The saturation field of the spin-(1, 2) Heisenberg bond-alternating chain with biquadratic exchange

Each cell n ∈ ℤ has spins aₙ and bₙ of lengths 1 and 2 (ħ = 1), and

H = H₀ − h Sᶻ_total, with H₀ = Σₙ [aₙ·bₙ + 0.75 bₙ·aₙ₊₁ − 0.2 (aₙ·bₙ)² − 0.15 (bₙ·aₙ₊₁)²].

Bracket h_sat, the least h at which the polarized state is a ground state.

Bounds and percentage ranges are rounded outwards (lower ends down, upper ends up). Excesses come from the printed numbers.

The polarized state has ⟨H₀⟩ = 2 + 0.75 × 2 − 0.2 × 4 − 0.15 × 4 = 2.1 per cell. A magnon (one spin lowered by a step) of momentum k costs an eigenvalue of h + T, where the Hermitian matrix T has

T_aa = −2.8, T_bb = −1.4, T_ab = √2 (0.8 + 0.6 e^(−ik)).

With u = cos k, det(h + T) = h² − 4.2h − 1.92u + 1.92. This is h(h − 4.2) at k = 0 and h² − 4.2h + 3.84 at k = π. Over all k, the largest root in h occurs at k = 0. Below it a magnon lowers the energy, so h_sat ≥ h₁ = 4.2, where det(h + T) = −1.92(u − 1).

N magnons that change H₀ by E prove h_sat ≥ −E/N. A site named twice is lowered twice. On Bloch sums of the magnon pairs a₁a₁, a₁b₁, b₁b₁ and b₁a₂ with momentum 0, H₀ changes by [[−7.7, 1.4√2, −0.35√6, 1.05√2], [1.4√2, −4, √3, 0], [−0.35√6, √3, −3.15, 0.75√3], [1.05√2, 0, 0.75√3, −4.05]], with lowest level at most −9.4519, so h_sat ≥ 4.7259, above h₁. Each row below limits the span from the first magnon to the last, in sites ordered a₁, b₁, a₂, …, which cramps the larger N.

N | greatest span | states | momentum | mean span | h_sat ≥ | above h₁?
2 | 48 | 98 | 0 | 0.4 | 4.8417 | yes
3 | 24 | 649 | 0 | 4.4 | 4.6469 | yes
4 | 12 | 885 | 0 | 6.9 | 4.8221 | yes
5 | 8 | 872 | 0 | 5.8 | 4.6688 | yes
6 | 6 | 662 | 0 | 4.6 | 4.5591 | yes

The two magnons favour a₁a₁ (58%), a₁b₁ (16%) and b₁a₂ (11%), with the rest spread over other configurations.

From above, H is the sum of the translates of

K = a₁·b₁ + (3/4) b₁·a₂ − (1/5) (a₁·b₁)² − (3/20) (b₁·a₂)² − h[(1/2) (aᶻ₁ + aᶻ₂) + bᶻ₁],

whose polarized state lies below all its states with 1, 2, 3 and 4 magnons beyond h ≈ 4.354, 5.4183, 4.746 and 4.474 respectively (no larger number needs more than the highest of these), so h_sat ≤ 5.419. Longer runs of sites, and added terms that cancel between translates, give these upper bounds:

best cluster tried of each length | equal shares | best terms added | excess over 4.8417 | time
a₁b₁a₂ | 5.419 | 5.011 | 3.5% | 0.05 s
a₁…b₂ | 6.628 | 4.926 | 1.7% | 0.2 s
a₁…a₃ | 6.597 | 4.874 | 0.67% | 0.9 s

So 4.8417 ≤ h_sat ≤ 4.874, which exceeds h₁ by 15.2 to 16.1%. The lower bound comes from the row with N = 2 and greatest span 48, and the upper from the row a₁…a₃, by separate certificates that are not printed.

With coupling g on (bₙ·aₙ₊₁)², and 2, 3 and 4 magnons kept within spans of only 32, 16 and 10 sites, which can understate or hide their binding:

g | h₁ | reached at | from 2 to 4 magnons | best upper bound on a₁…a₃
−0.075 | 4.425 | k = 0 | 4.7658 (N = 2) | 4.8095
−0.225 | 3.975 | k = 0 | 4.9459 (N = 2) | 4.9691
−0.3 | 3.75 | k = 0 | 5.0679 (N = 2) | 5.0838
−0.45 | 3.3 | k = 0 | 5.3455 (N = 2) | 5.3532
−0.6 | 2.85 | k = 0 | 5.6514 (N = 2) | 5.6556